Weighted cluster bounds for the periodic Anderson model on the square lattice with diagonal bonds at n = 2

Spin-½ electrons move on an infinite two-dimensional lattice. Each site i also has a second orbital, labelled i′. The bond vectors, in the lattice basis, are of two types:
  α (sides): (1,0), (0,1), with t = 1
  β (diagonals): (1,1), (1,−1), with t = −0.3
Each site has eight bonds.

  H = −Σ_bonds t T_ij + Σ_sites [U₂ d_i′ + ε′ n_i′ − v T_ii′],

with T_ij = Σ_σ (c†_iσ c_jσ + h.c.), n_i = n_i↑ + n_i↓ and d_i = n_i↑ n_i↓. Here U₂ = 2, ε′ = −1 and v = 0.5. There are n = 2 electrons per site, and e is the ground-state energy per site. How well do clusters of 2 to 4 sites, and stars, bound e from below?

Bounds are rounded outwards (lower ones down, upper ones up), and levels are rounded down unless marked “about”. Unless stated otherwise, gaps and percentages come from the printed numbers.

Single bonds. Sharing each site's terms equally among its bonds writes H as a sum of two-site operators h.
  α, 2 per cell: h = −T_12 − 0.0625(T_11′ + T_22′) + 0.25(d_1′ + d_2′) − 0.125(n_1′ + n_2′). With N = 0 to 8 electrons the lowest levels are 0, −0.5625 − 0.3125√2 ≥ −1.0045, −2.0089, −2.1369, −2.2572, −2.1369, −2.0089, −0.5625 − 0.3125√2 ≥ −1.0045 and 0.
  β, 2 per cell: h = 0.3 T_12 − 0.0625(T_11′ + T_22′) + 0.25(d_1′ + d_2′) − 0.125(n_1′ + n_2′). The levels are 0, −0.2125 − 0.0125√74 ≥ −0.3201, −0.6395, −0.7681, −0.8704, −0.7681, −0.6395, −0.2125 − 0.0125√74 ≥ −0.3201 and 0.
The minima add, so e ≥ 2 × (−2.2572) + 2 × (−0.8704) = −6.2552.

Stars. Give each site its own terms and half of each of its bonds. Its neighbours then enter through a single orbital 2, with hopping ½√(Σt²).
  Σt² = 4 × 1² + 4 × 0.3², so h = −√1.09 T_12 − 0.5 T_11′ + 2 d_1′ − n_1′, with lowest levels 0, −1.4012, −2.6438, −3.2136, −2.6438, −1.4012 and 0 for N = 0 to 6.
So e ≥ −3.2136.

Upper bounds come from trial states. Uncorrelated sites, filled at random so as to minimize just the on-site terms, have energy about −1.6180. A Hartree–Fock state in a doubled cell (local spins up to 0.44 per orbital, hardly any net spin) gives e ≤ −2.8014. Separate strips holding 5/8 of the bonds, in matrix-product states of bond dimension 50, give e ≤ −2.5820. A gap is the distance from a lower bound to −2.8014, relative to the energy −1.6180 + 2.8014 = 1.1834 gained over the uncorrelated sites.

Anderson's clusters. Averaging a ground state over the lattice's symmetries keeps its energy and gives equivalent terms equal means. So if a cluster operator h has the same total coefficient, for each type of term, as one cell of H − μ Σ (n_i + n_i′), then e − 2μ = ⟨h⟩, which is at least the lowest level λ of h over all sectors of particle number and Sᶻ. Each bound has its own best μ, and a cluster's means refer to a mixture of the lowest states of h with the right density. The table gives the lower bound on e when each total is shared equally, and when the shares are optimized. Sites are named by position, so 10 is the site at (1,0).
row | sites | shape | bonds | largest sector | equal weights | optimized | gap | seconds
(a) | 00 01 10 | triangle | 2α 1β | 400 | −4.3290 | −4.2820 | 125% | 0.4
(b) | 00 01 10 11 | complete graph | 4α 2β | 4900 | −3.4438 | −3.4438 | 54% | 2
No row reaches the star bound.

Number the sites as listed, from 1. Row (a) has bonds α 12 13, β 23. In its certificate, at μ = −0.82, h is the sum over rows of the coefficient times the average of the operators.
operators | equal share | mean at equal shares (uncertified) | optimized coefficient, rounded
T_ii′, total −0.5:
  T_11′ | 1/3 | 0.29 | −0.36
  T_22′, T_33′ | 2/3 | 0.75 | −0.14
d_i′, total 2:
  d_1′ | 1/3 | 0.01 | 1.45
  d_2′, d_3′ | 2/3 | 0.01 | 0.55
n_i′, total −0.18:
  n_1′ | 1/3 | 0.95 | −0.13
  n_2′, n_3′ | 2/3 | 0.66 | −0.05
n_i, total 0.82:
  n_1 | 1/3 | 1.19 | 0.05
  n_2, n_3 | 2/3 | 1.27 | 0.77
The terms that leave no choice add −2(T_12 + T_13)/2 + 0.6 T_23.
With 0, 1, 2, … electrons the lowest levels are about 0.00, −1.07, −2.13, −2.36, −2.600, −2.632, −2.642, −2.627, −2.38, −2.12, −0.86, 1.21, 3.28. The proved minimum gives e ≥ −2.6421 − 0.82 × 2 = −4.2821. A separate certificate, not shown, has less rounded coefficients, and its own minimum over all particle numbers gives −4.2820. Equal weights let ⟨T_22′⟩ exceed ⟨T_11′⟩ by 0.46, and the optimum brings both to about 0.56.

Reweighting (a) gains 0.0470, or 3.1% of its gap at equal weights. By the unrounded bounds of separate runs, reweighting only T_ii′ gives 53% of that gain, only n_i′ with n_i gives 28% and only d_i′ gives under 1%. Reweighting all but T_ii′ gives 33%, all but n_i′ with n_i gives 54% and all but d_i′ gives 88%.

The gap 1.4806 of (a) splits among the terms of H by the difference of their uncertified means:
term | coefficient per site | mean in the bound | in the best trial state | part of the gap
T_ii′ | −0.5 | 0.5591 | 0.5901 | −0.0155
T_ij on α bonds | −2 | 1.2793 | 0.7665 | 1.0256
T_ij on β bonds | 0.6 | −1.2408 | −0.1325 | 0.6650
d_i′ | 2 | 0.0117 | 0.0294 | 0.0354
n_i′ | −1 | 0.7228 | 0.9527 | −0.2299

Result: −3.2136 ≤ e ≤ −2.8014, a gap of 35%. The lower bound comes from the stars, as worked above.